Bounds from closed walks for the Hubbard model on the ladder with unequal legs at n = 1

Spin-½ electrons move on an infinite one-dimensional lattice with sites A and B in each cell. Each cell's bonds, with the far end's cell offset in brackets, are of three types:
  α (one leg): A–A(1), with t = 1
  β (the other leg): B–B(1), with t = 0.3
  γ (rungs): A–B, with t = 1
Each site has three bonds.

  H = −Σ_bonds t T_ij + Σ_sites U d_i,

with T_ij = Σ_σ (c†_iσ c_jσ + h.c.), n_i = n_i↑ + n_i↓ and d_i = n_i↑ n_i↓. Here U = 8. There is n = 1 electron per site, and e is the ground-state energy per site. What do closed walks prove about e and ⟨d⟩?

Bounds are rounded outwards (lower ones down, upper ones up). Gaps come from the printed bounds, as does the percentage after “at least”, which is rounded down.

The Langer–Mattis bound. The lattice is bipartite, so averaging over particle–hole conjugation makes every ⟨n_iσ⟩ = ½. Then b_iσ = (2n_i,−σ − 1)c_iσ has {b, b†} = 1 and ⟨{c, b†}⟩ = 0, so c and b obey Pauli's principle as two orbitals would. Since d = (c†b + b†c)/4 + n_σ/2, H is quadratic in them apart from U/4 per site, and a level ε of the hopping matrix gives the block [[ε, 1], [1, 0]] for each spin. Filling the negative levels gives
  e ≥ 2 − avg √(ε² + 4),
where avg is the mean over that matrix's spectrum. The Fermi sea in a staggered magnetic field ±Δ has ⟨d_i⟩ = ¼ − m_i², m_i being its staggered shift of ⟨n_i↑⟩. With |U|m² ≥ 2Δm − Δ²/|U|,
  e ≤ 2 + Δ²/8 − avg √(ε² + Δ²).

At wave number k the levels solve ε² + (2.6 cos k)ε − 0.4 + 0.6 cos 2k = 0. Let w count the walks of j steps to each site, weighted by the product of their t. Then Σw², averaged over the start, is M_2j = avg ε^2j.
  From A, by j:
    1: 1 on A(−1), B, A(1). Σw² = 3.
    2: 3 on A; 1.3 on B(−1), B(1); 1 on A(−2), A(2). Σw² = 14.38.
    3: 5.3 on A(−1), A(1); 3.78 on B; 1.39 on B(−2), B(2); 1 on A(−3), A(3). Σw² = 76.3326.
    4: 14.38 on A; 7.69 on A(−2), A(2); 6.851 on B(−1), B(1); 1.417 on B(−3), B(3); 1 on A(−4), A(4). Σw² = 424.94478.
    5: 28.921 on A(−1), A(1); 18.4906 on B; 10.1704 on B(−2), B(2); 10.107 on A(−3), A(3); 1.4251 on B(−4), B(4); 1 on A(−5), A(5). Σw² ≈ 2432.0.
  From B, by j:
    1: 1 on A; 0.3 on B(−1), B(1). Σw² = 1.18.
    2: 1.3 on A(−1), A(1); 1.18 on B; 0.09 on B(−2), B(2). Σw² = 4.7886.
    3: 3.78 on A; 1.681 on B(−1), B(1); 1.39 on A(−2), A(2); 0.027 on B(−3), B(3). Σw² = 23.80558.
    4: 6.851 on A(−1), A(1); 4.7886 on B; 1.9024 on B(−2), B(2); 1.417 on A(−3), A(3); 0.0081 on B(−4), B(4). Σw² ≈ 128.06.
    5: 18.4906 on A; 10.1704 on A(−2), A(2); 8.8583 on B(−1), B(1); 1.99015 on B(−3), B(3); 1.4251 on A(−4), A(4); 0.00243 on B(−5), B(5). Σw² ≈ 717.70.
Carried on to j = 6, this gives M_2 = (3 + 1.18)/2 = 2.09, M_4 = (14.38 + 4.7886)/2 = 9.5843, M_6 = (76.3326 + 23.80558)/2 = 50.06909, M_8 ≈ 276.50, M_10 ≈ 1574.8 and M_12 ≈ 9148.2. Numbers marked ≈ are rounded from exact fractions, which the later steps use.

In x = ε², the square root has negative even derivatives and positive odd ones. So Gauss's quadrature overestimates its mean, and Radau's, with an extra node at x = 0, underestimates it.
  One Gauss node, at M_2: e ≥ 2 − √(2.09 + 4) ≥ −0.4678.
  One Radau node, at M_4/M_2 = 8713/1900 with weight M_2²/M_4 = 3971/8713, and Δ = 3.8: 2 + 1.805 − (4742/8713) × 3.8 − (3971/8713)√(8713/1900 + 14.44) gives e ≤ −0.2510.
More nodes are zeros of the orthogonal polynomials P_(j+1) = εP_j − a_j P_(j−1), with a_j = 2.09, 2371/950, ≈1.1728, ≈1.9071, ≈1.3616, ≈1.7884. An equation with ≈ has rounded coefficients, and the nodes solve the exact one. Each sum is of weight × square root, and its bound is certified from unrounded values.
  Gauss, to M_6: x² − 5.7586x + 2.4511 ≈ 0 at 0.46285 and 5.29573; 0.66332 × 2.11255 + 0.33668 × 3.04889 ≈ 2.42780, so e ≥ −0.4278.
  Radau, to M_8, Δ = 3.8: x² − 7.6657x + 11.197 ≈ 0 at 1.96361 and 5.70205; 0.42510 × 3.80000 + 0.31781 × 4.05014 + 0.25709 × 4.48799 ≈ 4.05637, so e ≤ −0.2513.
  Gauss, to M_10: x³ − 9.0272x² + 19.037x − 3.3374 ≈ 0 at 0.19251, 2.94207 and 5.89267; 0.53955 × 2.04756 + 0.24644 × 2.63478 + 0.21401 × 3.14526 ≈ 2.42719, so e ≥ −0.4272.
  Radau, to M_12, Δ = 3.8: x³ − 10.816x² + 32.747x − 23.362 ≈ 0 at 1.03103, 3.76263 and 6.02201; 0.36437 × 3.80000 + 0.25943 × 3.93332 + 0.19606 × 4.26645 + 0.18014 × 4.52350 ≈ 4.05637, so e ≤ −0.2513.
Walks of 16, 24 or 32 steps give −0.4272 ≤ e ≤ −0.2513, in <0.1 s. By Radau's rule the lower formula is at most −0.4271.

Anderson's bound instead spreads one cell of H − μN over equivalent terms of an operator h on the sites A0 B0 A1 B1 A2 B2, numbered from 1, and takes its lowest level over all particle numbers. Sites are named by position, so B1 is site B of cell 1. The best weights, at μ = 4.52, round to
  h = −(T_13 + T_35)/2 − 0.3(T_24 + T_46)/2 − 0.15(T_12 + T_56)/2 − 0.85 T_34 + 0.94(d_1 + d_5)/2 + 7.06 d_3 + 1.06(d_2 + d_6)/2 + 6.94 d_4 − 0.82(n_1 + n_5)/2 − 3.7 n_3 − 0.88(n_2 + n_6)/2 − 3.64 n_4.
With 0, 1, 2, … electrons the lowest levels are about 0.00, −4.59, −7.90, −8.45, −8.94, −9.37, −9.744, −9.721, −9.64, −9.50, −9.30, −6.33, −2.08. The proved minimum gives e ≥ [−9.7445 + 4.52 × 2]/2 ≥ −0.3523. A separate certificate, not shown, has less rounded coefficients, and its own minimum over all particle numbers gives −0.3522.
Below, U varies, and the best bounds' gap is relative to |upper bound|.
U | Langer–Mattis | cluster | upper bound | gap
2 | −0.8225 | −0.8269 | −0.6994 | 18%
4 | −0.6396 | −0.5955 | −0.4553 | 31%
8 | −0.4272 | −0.3522 | −0.2513 | 40%
16 | −0.2451 | −0.1829 | −0.1293 | 41%
32 | −0.1284 | −0.0913 | −0.0651 | 40%
The cluster is better at U = 4, 8, 16 and 32. At large U the two formulas tend to −4.18/|U| and −2.09/|U|.

At U = 8, a matrix-product state of bond dimension 100 improves the upper bound to −0.3208, so at least 39% of the gap between the two 32-step bounds lies on the upper side. Thus −0.3522 ≤ e ≤ −0.3208. The lower bound comes from the separate certificate for the cluster. Since e is concave in U with slope ⟨d⟩, the chord to U = 16 gives ⟨d⟩ ≥ (−0.1829 + 0.3208)/8 ≥ 0.017, and that to U = 4 gives ⟨d⟩ ≤ (−0.3208 + 0.5955)/4 ≤ 0.069. Uncertified, the lower formula's slope is 0.037, and the best trial state has 0.034.